A moment hierarchy for spins 5/2 on a 12-site fragment of the triangular lattice

All 12 sites have spin s = 5/2. H = Σ J Sᵢ·Sⱼ over 18 bonds:
J = 1 on 1–2, 1–5, 2–5, 2–6, 3–4, 3–7, 3–8, 4–8, 5–6, 6–7, 6–9, 7–8, 7–9, 9–10, 9–11, 10–11, 10–12, 11–12
It has 2.2×10⁹ states and 48 site symmetries. Enclose its ground-state energy E₀.

Bounds are rounded outwards (lower ones down, upper ones up). Gaps and percentages come from the printed bounds.

Luttinger–Tisza. As a matrix, J + diag(μ) ⪰ 0 for μ = 2 on {1,4,12}, 1 on {2,3,5,8,10,11} and 3 on {6,7,9}. Then H + ½Σ μSᵢ² is a sum of squares, and E₀ ≥ −½Σ μ s(s+1) = −½(3×2×8.75 + 6×1×8.75 + 3×3×8.75) ≥ −91.875. With s² instead, unentangled states have ⟨H⟩ ≥ −65.625.

Or split H into solvable pieces and their symmetry images, and add up the minima. S(A) sums the spins on the sites A:
  S₁·S(2,5) ≥ −(5/2)×(5 + 1) = −15; likewise S₄·S(3,8) and S₁₂·S(10,11)
  0.5 S(2,5,6)² ≥ 0.5×(1/2)×(3/2) = 0.375; likewise S(3,7,8)² and S(9,10,11)²
  0.5 S(6,7,9)² ≥ 0.5×(1/2)×(3/2) = 0.375
Subtract the squares' s(s+1) terms, 6×8.75 = 52.5. So E₀ ≥ −3×15 + 3×0.375 + 0.375 − 52.5 = −96. Luttinger–Tisza's optimum would make S₁·S(2,5) ≈ −17.5, below its minimum.

From above, couple spins of sizes a and b to c (a ⊗ b → c), step by step. In a coupled state Sᵢ acts as gᵢS(A) (projection theorem), with g = 1 at first. Joining A to B adds the energy K times the product S(A)·S(B), where K = Σ J gᵢgⱼ over the bonds between them:
  Align S(1,6) to 5: g = 1/2.
  Align S(4,7) to 5: g = 1/2.
  Align S(9,12) to 5: g = 1/2.
  Align S(10,11) to 5: g = 1/2, inner bonds 1×6.25 = 6.25.
  S₂ with S₅, 5/2 ⊗ 5/2 → 4: product (20 − 8.75 − 8.75)/2 = 1.25, K = 1, energy 1.25; g scales by 1/2 and 1/2.
  S(1,6) with S(2,5), 5 ⊗ 4 → 1: product (2 − 30 − 20)/2 = −24, K = 4×1×(1/2)×(1/2) = 1, energy −24; g scales by (30 − 24)/2 = 3 and −2.
  S₃ with S(4,7), 5/2 ⊗ 5 → 7/2: product (15.75 − 8.75 − 30)/2 = −11.5, K = 2×1×(1/2) = 1, energy −11.5; g scales by (8.75 − 11.5)/15.75 = −11/63 and 74/63.
  S(3,4,7) with S₈, 7/2 ⊗ 5/2 → 1: product (2 − 15.75 − 8.75)/2 = −11.25, K = 1×(−11/63) + 2×1×(37/63) = 1, energy −11.25; g scales by (15.75 − 11.25)/2 = 9/4 and −5/4.
  S(1,2,5,6) with S(3,4,7,8), 1 ⊗ 1 → 1: product (2 − 2 − 2)/2 = −1, K = 1×(37/28)×(3/2) = 111/56, energy −111/56; g scales by 1/2 and 1/2.
  S(1…8) with S(10,11), 1 ⊗ 5 → 6: product (42 − 2 − 30)/2 = 5, K = 0, energy 0; g scales by (2 + 5)/42 = 1/6 and 5/6.
  S(1…8,10,11) with S(9,12), 6 ⊗ 5 → 1: product (2 − 42 − 30)/2 = −35, K = 1×(1/8)×(1/2) + 1×(37/336)×(1/2) + 4×1×(5/12)×(1/2) = 213/224, energy −1065/32.
So E₀ ≤ 6.25 + 1.25 − 24 − 11.5 − 11.25 − 111/56 − 1065/32 < −74.513, with S = 1.

Matrix-product states of spin 0 keeping 10, 30, 100 and 300 multiplets (4 s) certify E₀ ≤ −78.262, −78.628, −78.641 and −78.641. From below, minimize ⟨H⟩ over moments that obey ⟨O†O⟩ ≥ 0 for O in a growing span of operators, and two commutator conditions that any ground state meets. Quadratics are Sᵢ·Sⱼ, Sᵢ×Sⱼ and the symmetric traceless tensors SᵢᵃSⱼᵇ (also with i = j). Gaps are relative to the best trial energy, −78.641:
  the identity and the 12 spins, which is Luttinger–Tisza with the best μ (10 moments, <0.1 s): E₀ ≥ −91.875, gap 17%
  + quadratics on the 18 bonds (70 moments, <0.1 s): E₀ ≥ −79.707, gap 1.4%
  + quadratics on 33 pairs within distance 2 (116 moments, <0.1 s): E₀ ≥ −79.483, gap 1.1%
  + quadratics on all 66 pairs (184 moments, 0.2 s): E₀ ≥ −79.381, gap 0.94%
  + ⟨[H, Sᵢ·Sⱼ×Sₖ]⟩ = 0 (184 moments, 0.1 s): E₀ ≥ −79.347, gap 0.90%
  + ⟨[O†, [H, O]]⟩ ≥ 0 (184 moments, 0.4 s): E₀ ≥ −79.166, gap 0.67%
  + Sᵢ(Sⱼ·Sₖ) and Sᵢ·Sⱼ×Sₖ on connected sites (460 moments, 0.6 s): E₀ ≥ −78.809, gap 0.21%
So −6.5675 ≤ E₀/12 ≤ −6.5534. Entanglement gains at least −65.625 + 78.641 = 13.016, and the enclosure's width, 0.168, is 1.3% of that.

The quadratics gain 12.494 in reaching −79.381. That bound falls to −80.415 (8% of the gain lost) without Sᵢ·Sⱼ, falls to −89.210 (79% of the gain lost) without Sᵢ×Sⱼ and falls to −79.389 (under 1% of the gain lost) without the tensors.

Uncertified mean ⟨Sᵢ·Sⱼ⟩ in the last relaxation (trial state in brackets), for 54 of the 66 pairs:
  distance 1: −7.28 (−7.47) on 6 pairs like 1–2, 5.45 (6.25) on 3 pairs like 2–5, −6.97 (−7.19) on 6 pairs like 2–6, −3.23 (−3.16) on 3 pairs like 6–7
  distance 2: 6.11 (6.13) on 3 pairs like 1–6, 2.68 (2.73) on 12 pairs like 2–7
  distance 3: −2.59 (−2.55) on 6 pairs like 1–7
  distance 4: 2.36 (2.43) on 12 pairs like 1–3
  distance 5: −2.29 (−2.27) on 3 pairs like 1–4
The pieces' gap of 22% arises as the trial state's unrounded correlations give S₁·S(2,5) ≈ −14.93 against −15, 0.5 S(2,5,6)² ≈ 5.0 against 0.375 and 0.5 S(6,7,9)² ≈ 3.6 against 0.375.

With ⟨H⟩ at most the trial energy, quadratics and commutators certify that in any ground state ⟨Sᵢ·Sⱼ⟩, averaged over the 3 pairs like 2–5, is in [2.77, 6.25], out of [−8.75, 6.25]. Likewise S(S+1) ≤ 3.4, so the total spin is at most 1.